He⁺ in a spherical cavity with a harmonic potential: hypervirial bounds

In atomic units, H = −½∇² − 2/r + 8r² acts in the 3D continuum region r < 0.5, with ψ = 0 at r = 0.5. Use moments of the density to locate E, the lowest level with ℓ = 1, and its force on the wall at r = R = 0.5, meaning −∂E/∂R at fixed potential. Levels are counted within that sector.

Bounds, including intermediate ones, are rounded outwards (lower ones down, upper ones up), and the e at which the search starts is rounded down. Gaps come from the printed numbers.

With r = ½x and e = ½E, u = r × (radial function) obeys −u″ + Qu = eu, where Q = 2/x² − 2/x + x². Let ∫u² dx = 1 and w = u′(1)². For g(0) = 0, the commutator with g∂ + ∂g gives ⟨Dg⟩ = g(1)w, where Dg = ½g‴ + 2(e − Q)g′ − Q′g. So
  g = x: w = 2e + 2⟨1/x⟩ − 4⟨x²⟩
  g = x²: w = 4e⟨x⟩ − 4⟨1/x⟩ + 6 − 6⟨x³⟩
  g = x³: w = 6e⟨x²⟩ − 5 + 10⟨x⟩ − 8⟨x⁴⟩
  g = x⁴: w = 8e⟨x³⟩ + 14⟨x²⟩ − 10⟨x⁵⟩
  g = x⁵: w = 10e⟨x⁴⟩ + 14⟨x²⟩ + 18⟨x³⟩ − 12⟨x⁶⟩
  g = x⁶: w = 12e⟨x⁵⟩ + 40⟨x³⟩ + 22⟨x⁴⟩ − 14⟨x⁷⟩
  g = x⁷: w = 14e⟨x⁶⟩ + 81⟨x⁴⟩ + 26⟨x⁵⟩ − 16⟨x⁸⟩
  g = x⁸: w = 16e⟨x⁷⟩ + 140⟨x⁵⟩ + 30⟨x⁶⟩ − 18⟨x⁹⟩
If Dg > 0 inside and g(1) ≤ 0, the two sides have opposite signs, so no level has that e. Dg is linear in e, so checking two energies excludes all between. The windows below are placed knowing the levels, from local-energy bounds.

The term 8r² is at least 0. Removing the wall at r = 0.5 lowers every level, to the Coulomb level n = 1 + 1 = 2, so E ≥ −2²/(2·2²) = −0.5000. The search therefore starts at e = −1.

g = x − 3x² + 2x³ has g(1) = 0 and
  x·Dg = e(2x − 12x² + 12x³) + 14 − 28x + 20x² − 4x³ + 18x⁴ − 16x⁵.
At e = −1 that is 14 − 30x + 32x² − 16x³ + 18x⁴ − 16x⁵, whose coefficients of x^j(1 − x)^(5 − j) are 14, 40, 52, 40, 32, 2.
At e = 7 that is 14 − 14x − 64x² + 80x³ + 18x⁴ − 16x⁵, which stays above 0.92 on 0 < x < 1, coming closest near x = 0.59.
This excludes −1 ≤ e ≤ 7.

g = x − 4x³ + 3x⁴ has g(1) = 0 and
  x·Dg = e(2x − 24x³ + 24x⁴) + 2 + 20x − 40x² + 38x³ + 32x⁵ − 30x⁶.
At e = 7 that is 2 + 34x − 40x² − 130x³ + 168x⁴ + 32x⁵ − 30x⁶, which stays above 1.9 on 0 < x < 1, coming closest near x = 0.
At e = 9 that is 2 + 38x − 40x² − 178x³ + 216x⁴ + 32x⁵ − 30x⁶, which stays above 0.87 on 0 < x < 1, coming closest near x = 0.63.
This excludes 7 ≤ e ≤ 9.

g = x + 7x³ − 32x⁴ + 36x⁵ − 12x⁶ has g(1) = 0 and
  x·Dg = e(2x + 42x³ − 256x⁴ + 360x⁵ − 144x⁶) + 2 − 35x + 70x² + 52x³ + 168x⁴ − 320x⁵ + 320x⁶ − 432x⁷ + 168x⁸.
At e = 9 that is 2 − 17x + 70x² + 430x³ − 2136x⁴ + 2920x⁵ − 976x⁶ − 432x⁷ + 168x⁸, which stays above 1.2 on 0 < x < 1, coming closest near x = 0.09.
At e = 12 that is 2 − 11x + 70x² + 556x³ − 2904x⁴ + 4000x⁵ − 1408x⁶ − 432x⁷ + 168x⁸, which stays above 0.39 on 0 < x < 1, coming closest near x = 0.61.
This excludes 9 ≤ e ≤ 12.

g = x − 27x³ − 96x⁴ + 737x⁵ − 1366x⁶ + 1033x⁷ − 282x⁸ has g(1) = 0 and
  x·Dg = e(2x − 162x³ − 768x⁴ + 7370x⁵ − 16392x⁶ + 14462x⁷ − 4512x⁸) + 2 + 135x − 270x² + 8970x³ − 41374x⁴ + 53837x⁵ − 11662x⁶ − 17304x⁷ + 19124x⁸ − 16528x⁹ + 5076x¹⁰.
At e = 26 that is 2 + 187x − 270x² + 4758x³ − 61342x⁴ + 245457x⁵ − 437854x⁶ + 358708x⁷ − 98188x⁸ − 16528x⁹ + 5076x¹⁰, which stays above 1.9 on 0 < x < 1, coming closest near x = 0.
At e = 34 that is 2 + 203x − 270x² + 3462x³ − 67486x⁴ + 304417x⁵ − 568990x⁶ + 474404x⁷ − 134284x⁸ − 16528x⁹ + 5076x¹⁰, which stays above 1.9 on 0 < x < 1, coming closest near x = 0.
This excludes 26 ≤ e ≤ 34.

Local-energy bounds show that the lowest level is the only one between e = 12 and 26, with the next Δ ≈ 38.5 higher. For each degree of g, linear programs extend chains of excluded windows inwards from those two values until the steps become small, each aimed part of the way to the known level and checked exactly. On what is left, any g with g(1) = 1 puts w between the extremes of Dg.
degree | new windows | e ≥ | e ≤ | gap/Δ | w ≥ | w ≤ | seconds
4 | 0 | 12 | 26 | 0.36 | 26 | 56 | 0.06
6 | 4 | 13 | 26 | 0.34 | 30 | 55 | 0.1
8 | 15 | 16.50 | 17.34 | 0.022 | 35.3 | 37.1 | 0.4
10 | 14 | 16.781 | 16.830 | 0.0013 | 35.916 | 36.013 | 0.5
12 | 18 | 16.8081 | 16.8100 | 4.9e-5 | 35.9700 | 35.9736 | 0.7
The best of these give 33.6162 ≤ E ≤ 33.6200, and the force w/(2R³) = w/0.25 lies between 143.880 and 143.895.

The eigenfunction has e ≈ 16.81, ⟨1/x⟩ ≈ 1.900, ⟨x⟩ ≈ 0.5801 and ⟨x²⟩ ≈ 0.3618 (uncertified), so the first relation reads w ≈ 33.62 + 3.80 − 1.45 ≈ 36.0.